Onsager's bound with moving nuclei: two of charge 6 and mass 1, with five of charge −1

In the 3D continuum and in atomic units, two particles of mass 1 and charge 6 and five of mass 1 and charge −1 interact by Coulomb forces alone. No exchange symmetry is imposed. Bound E, the bottom of the spectrum at zero total momentum.

Final and intermediate bounds are rounded outwards (lower ones down, upper ones up), with their coefficients rounded in the safe direction. Gaps come from the printed bounds.

1. Equal shares. Drop the repulsions, and let each particle split its kinetic energy equally among its attractive pairs. Each of the 10 pairs is a hydrogen atom, ak² − 6/r ≥ −36/(4a), where k is conjugate to r and a = 1/10 + 1/4 = 0.35. So E ≥ −360/(4·0.35) = −1800/7 ≥ −257.2.

2. Tuned shares. Write the momenta as Q/2 + uᵢ for the positive particles and −Q/5 + vⱼ for the negative ones, where Σ uᵢ = Σ vⱼ = 0. Let S = Σ uᵢ² and S′ = Σ vⱼ². The commutators of rᵢⱼ with uᵢ, −vⱼ and Q are 1/2, 4/5 and 1 times the canonical one. The kinetic energy is S/2 + S′/2 + 0.35Q². Since (1/2)·0.424 + 0.8·0.671 + 0.2512 = 1, k = 0.424uᵢ − 0.671vⱼ + 0.2512Q is conjugate to rᵢⱼ, and Σ k² ≤ 0.89888S + 0.90049S′ + 0.63102Q². With a = 0.554, aΣ k² is at most the kinetic energy, term by term, so E ≥ −360/(4·0.554) = −45000/277 ≥ −162.5.

3. Onsager's argument. Split 1/r = w + s with s = δ/(e^(δr) − 1). At wavenumber cδ, w's Fourier transform is proportional to 1/c² − Σ 2n/(n² + c²)², which is positive (Mathieu). So Σ qᵢqⱼw ≥ 0 with i = j included, and w(0) = δ/2. The w terms of all pairs are at least −(2·36 + 5)δ/4. Of the s terms keep only the attractions, with the last step's a and Hulthén's ak² − 6s ≥ −(6 − aδ)²/(4a):
E ≥ −10(6 − 0.554δ)²/(4·0.554) − 77δ/4 ≥ −162.5 + 43δ/4 − 1.385δ². At δ = 3.9, E ≥ −141.7.

4. A trial state. Form two separate atoms. In a product of e^(−ζr) about a nucleus, the recoil's cross terms vanish, and the reduced mass is 1/2. Each pair repels by 5ζ/8.
With two particles attached, the energy 2ζ² − 12ζ + 5ζ/8 is −8281/512 at ζ = 91/32.
With three particles attached, the energy 3ζ² − 18ζ + 15ζ/8 is −5547/256 at ζ = 43/16.
So E ≤ −8281/512 − 5547/256 = −19375/512 ≤ −37.8.

Result: −141.7 ≤ E ≤ −37.8. Relative to the trial state's total binding, 37.8, the gaps are 580% (equal shares), 330% (tuned shares) and 275% (Onsager).

Second case. Two particles of mass 2 and charge 6 and five of mass 1 and charge −1 interact by Coulomb forces alone.

1. Equal shares. Each of the 10 pairs is a hydrogen atom, ak² − 6/r ≥ −36/(4a), where k is conjugate to r and a = 1/20 + 1/4 = 0.3. So E ≥ −360/(4·0.3) = −300.

2. Tuned shares. The kinetic energy is S/4 + S′/2 + 0.225Q². Since (1/2)·0.338 + 0.8·0.756 + 0.2262 = 1, k = 0.338uᵢ − 0.756vⱼ + 0.2262Q is conjugate to rᵢⱼ, and Σ k² ≤ 0.57122S + 1.1431S′ + 0.51167Q². With a = 0.437, aΣ k² is at most the kinetic energy, term by term, so E ≥ −360/(4·0.437) = −90000/437 ≥ −206.0.

3. Onsager's argument. The w terms of all pairs are at least −(2·36 + 5)δ/4.
E ≥ −10(6 − 0.437δ)²/(4·0.437) − 77δ/4 ≥ −206.0 + 43δ/4 − 1.0925δ². At δ = 4.9, E ≥ −179.6.

4. A trial state. Form two separate atoms. In a product of e^(−ζr) about a nucleus, the recoil's cross terms vanish, and the reduced mass is 2/3. Each pair repels by 5ζ/8.
With two particles attached, the energy 3ζ²/2 − 12ζ + 5ζ/8 is −8281/384 at ζ = 91/24.
With three particles attached, the energy 9ζ²/4 − 18ζ + 15ζ/8 is −1849/64 at ζ = 43/12.
So E ≤ −8281/384 − 1849/64 = −19375/384 ≤ −50.4.

Result: −179.6 ≤ E ≤ −50.4. Relative to the trial state's total binding, 50.4, the gaps are 495% (equal shares), 309% (tuned shares) and 256% (Onsager).